A conformal image of the disc, of degree 4

The region is the image of |z| < 1 under f = z + z²/2 + z³/3 + z⁴/4. Bound the lowest eigenvalue λ of the continuum −∇² with a hard wall.

Bounds are rounded outwards (lower ones down, upper ones up). Gaps and percentages come from the printed bounds.

Here f′ = 1 + z + z² + z³. As (1 − z)f′ = 1 − z⁴ has a positive real part, f is close-to-convex and so one-to-one (Kaplan). Pulled back to the disc, with z = r exp(iθ), the problem is −∇²ψ = λ|f′|²ψ. The area is π(1 + 1/2 + 1/3 + 1/4) ≤ 2.08334π, so with j = 2.4048255…, Faber–Krahn gives λ ≥ j²/2.08334 ≥ 2.775. The trial state 1 − r² gives λ ≤ 1/(1/6 + 1/24 + 1/60 + 1/120) ≤ 4.286. The torsion function solves −∇²w₁ = |f′|² term by term:

source | term of w₁ | ∫source×w₁/π
1 | (1 − r²)/4 | 1/5
r² | (1 − r⁴)/16 | 17/240
r⁴ | (1 − r⁶)/36 | 139/3780
r⁶ | (1 − r⁸)/64 | 0.02264
2r × cos θ | (r − r³)/4 × cos θ | 3/40
2r³ × cos θ | (r − r⁵)/12 × cos θ | 7/180
2r⁵ × cos θ | (r − r⁷)/24 × cos θ | 0.02391
2r² × cos 2θ | (r² − r⁴)/6 × cos 2θ | 1/45
2r⁴ × cos 2θ | (r² − r⁶)/16 × cos 2θ | 13/960
2r³ × cos 3θ | (r³ − r⁵)/8 × cos 3θ | 1/160

The last column adds up to m₁ ≤ 0.51006. The disc with the same torsional rigidity πm₁ has a lower level (Kohler-Jobin), so λ ≥ j²/√(8m₁) ≥ 2.8629. Iterate −∇²wₙ₊₁ = |f′|²wₙ exactly, with mₙ = ∫|f′|²wₙ/π and m₀ = area/π. Then wₙ has the energy m₂ₙ₋₁/m₂ₙ, an upper bound, and the variance m₂ₙ₋₂/m₂ₙ − (m₂ₙ₋₁/m₂ₙ)². From below, Payne–Rayner's (∫ψ)² ≥ (4π/λ)∫ψ² gives λ²ⁿ⁺¹ ≥ 4/m₂ₙ, and Temple can use λ₂ ≥ 5.55, twice Faber–Krahn's bound (Krahn–Szegő).

n | m₂ₙ₋₁ | m₂ₙ | variance | Payne–Rayner | Temple | upper | Temple's gap/upper | time so far
1 | 0.5100550 | 0.1693597 | 3.231 | 2.8691 | 1.738 | 3.012 | 42% | 2 ms
2 | 0.05812927 | 0.02006033 | 0.046 | 2.8836 | 2.880 | 2.898 | 0.62% | 7 ms
3 | 0.006929723 | 0.002394296 | 0.00162 | 2.8867 | 2.89365 | 2.89427 | 0.021% | 20 ms

The best mixtures of the first two, three and four iterates put λ in [2.8864, 2.8948], [2.894096, 2.894126] and [2.894122, 2.894123]. Against the last upper bound, Faber–Krahn is 4.1% too low, and Kohler-Jobin 1.1%.